A two-dimensional exciton with Rashba coupling in both bands

In effective atomic units, H = ½p² + (σ_xp_y − σ_yp_x) − 0.4(τ_xp_y − τ_yp_x) − 1/r describes the relative motion at zero total momentum, with Pauli matrices σ and τ for the two carriers and no exchange. Enclose E, the lowest level with J_z = L_z + (σ_z + τ_z)/2 = 0 and even parity under x → −x combined with σ_xτ_x, in the 2D continuum.

Bounds are rounded outwards (lower ones down, upper ones up), and each ε up to which W ≥ 0 is proved is rounded down. Gaps and percentages come from the printed numbers.

The mirror parity makes the two helicities equal, so the couplings add. Without the attraction, H₀ has in this sector the lowest band ½p² − √((0.6p_y)² + (0.6p_x)²). Its minimum is at |p| = 0.6, where the energy is E₀ = −0.6²/2 = −0.18. Below, a label (m, spin) stands for its normalized projection on the mirror sector, so that m = 0 with ↑↓ has the spinor (|↑↓⟩ + |↓↑⟩)/√2.

Absorbing the coupling into a matrix gauge field costs at most (1.96 + 1.96)/2, so the diamagnetic inequality gives E ≥ −2 − 1.96 = −3.96. Giving 0.38p² to the attraction puts its lowest level in this sector, n = 1/2, at −2/0.76. Then the band of H₀ − 0.38p² starts at −0.6²/0.48 = −0.75. Together, E ≥ −3.382. From above, the trial function e^(−λr) with n, m, spin = 1/2, 0, ↑↓ has ⟨H⟩ = 0.5λ² − 2λ, and λ = 2 gives E ≤ −2.

To prove E ≥ ε, show that H − ε has no negative eigenvalue. For a share t of the kinetic energy, write H − ε = [t(p² + λ²)/2 − 1/r] + W. The bracket is diagonal in the Sturmians, which are Coulomb functions with the common exponent λ and ⟨1/r⟩ = 1. Its entries are tλn − 1, with n = radial nodes + |m| + ½, so only the first few are negative. If W ≥ 0, then W ≥ WP(PWP)⁻¹PW for any projector P (Aronszajn), and with P on a few Sturmians that leaves a finite matrix. For one function φ, with w = ⟨s, Wφ⟩ on each Sturmian s, the determinant changes sign, so that one negative eigenvalue is lifted, if ⟨φ, Wφ⟩ + Σw²/(tλn − 1) < 0. Sturmians left out of a table have w = 0.

Take t = 0.72, λ = 2.2 and ε = −2.386. Then the band of H₀ − 0.36p² starts at −0.6²/0.56 = −9/14. That is at least ε + tλ²/2 = −0.6436, so W ≥ 0. For the single Sturmian φ with n, m, spin = 1/2, 0, ↑↓,
  Wφ = [0.308/r − 0.034 + (σ_xp_y − σ_yp_x) − 0.4(τ_xp_y − τ_yp_x)]φ.
The table has each operator's element between s and φ at λ = 1. By scaling, w is their sum with the weights −0.034/2.2 ≈ −0.015455, 1 and −0.4, plus 0.308 for s = φ.
s (n, m, spin) | overlap | σ_xp_y − σ_yp_x | τ_xp_y − τ_yp_x | w | tλn − 1 | w²/(tλn − 1)
1/2, 0, ↑↓ | 1/2 | 0 | 0 | 0.3003 | −0.208 | −0.4336
3/2, 0, ↑↓ | −1/2 | 0 | 0 | 0.007728 | 1.376 | 4.3e-5
3/2, 1, ↓↓ | 0 | √2/2 | √2/2 | 0.4243 | 1.376 | 0.1308
The last column and ⟨φ, Wφ⟩ = 0.3003 add up to −0.0025 < 0. That lifts the bracket's only negative entry, so E ≥ −2.386.

A mixture φ = Σ c·s does better, at t = 0.77, λ = 2 and ε = −2.35. Then the band of H₀ − 0.385p² starts at −0.6²/0.46 = −18/23. That covers ε + tλ²/2 = −0.81. With ⟨X⟩ for ⟨s, Xφ⟩ at λ = 2,
  w = ⟨s, Wφ⟩ = 0.46·n·c + 0.35⟨1⟩ + ⟨σ_xp_y − σ_yp_x⟩ − 0.4⟨τ_xp_y − τ_yp_x⟩.
s (n, m, spin) | c | ⟨1⟩ | ⟨σ_xp_y − σ_yp_x⟩ | ⟨τ_xp_y − τ_yp_x⟩ | w | tλn − 1 | w²/(tλn − 1)
1/2, 0, ↑↓ | 6 | 1.5000 | −0.70711 | −0.70711 | 1.4807 | −0.23 | −9.5325
3/2, 0, ↑↓ | 0 | −1.5000 | 0 | 0 | −0.52500 | 1.31 | 0.21040
3/2, 1, ↓↓ | −1 | −0.75000 | 4.2426 | 4.2426 | 1.5931 | 1.31 | 1.9374
5/2, 0, ↑↓ | 0 | 0 | 0.70711 | 0.70711 | 0.42427 | 2.85 | 0.0632
5/2, 1, ↓↓ | 0 | 0.43301 | 0 | 0 | 0.15155 | 2.85 | 0.00806
Here Σ cw = 7.291 and the last column sums to −7.313. Their total is negative, so E ≥ −2.35.

Now P takes all Sturmians with n ≤ N. The upper bound is Rayleigh–Ritz's in the same shells, with its own λ, and both are checked in interval arithmetic.
N | functions | λ | t | lower | upper | gap/binding | seconds, given λ
1/2 | 1 | 2.2 | 0.72 | −2.386 | −2.00 | 0.18 | 0.008
3/2 | 3 | 2.2 | 0.71 | −2.3416 | −2.3340 | 0.0035 | 0.007
5/2 | 5 | 2.2 | 0.71 | −2.340260 | −2.33999 | 1.2e-4 | 0.007
9/2 | 9 | 2.2 | 0.71 | −2.34022564 | −2.34022547 | 7.9e-8 | 0.007
The binding energy obeys 2.16022547 ≤ E₀ − E ≤ 2.16022564, and relative gaps use its lower end. The earlier lower bounds fall short of the best upper one by 75% (diamagnetic inequality), 48% (shared kinetic energy), 2.1% (one-function projection) and 0.45% (mixture).

Perturbation theory from −2 adds −0.36 (|m| = 1) at second order. Its total, −2.3600, is below the best lower bound by 0.92% of the binding energy.

At N = 5/2 and λ = 2.2, a small t leaves more Sturmians with tλn < 1, and a large t makes W ≥ 0 fail sooner:
t | 1/(tλ) | W ≥ 0 is proved up to ε = | lower
0.07 | 6.49 | −0.363 | none found
0.2 | 2.27 | −0.709 | −2.3427
0.4 | 1.14 | −1.268 | −2.34066
0.71 | 0.640 | −2.339 | −2.340260
0.85 | 0.535 | −3.257 | −3.258

The best Ritz function's moments (uncertified), with the first trial's in brackets, are ⟨1/r⟩ ≈ 4.03 (4.00), ⟨r⟩ ≈ 0.493 (0.500), ⟨σ_xp_y − σ_yp_x⟩ ≈ −1.08 (0), ⟨τ_xp_y − τ_yp_x⟩ ≈ −1.08 (0) and ⟨σ·τ⟩ ≈ 1.00 (1.00). The weights of abs(m) = 0 and 1 are 0.9000 and 0.1000.

Other levels, bounded the same way:
sector | level | lower | upper | level − E ≥ | ≤
J_z = 0, odd mirror parity | 1 | −3.6194 | −3.6191 | −1.2792 | −1.2788
J_z = 1 | 1 | −3.1543 | −3.1542 | −0.8141 | −0.8139
J_z = 2 | 1 | −1.5794 | −1.5793 | 0.7608 | 0.7610

Varying a factor on the coupling:
factor | E₀ | binding at least | at most
0.3 | −0.0162 | 2.0160 | 2.0161
0.7 | −0.0882 | 2.0829 | 2.0830
1 | −0.18 | 2.1602 | 2.1603
1.4 | −0.3528 | 2.2876 | 2.2877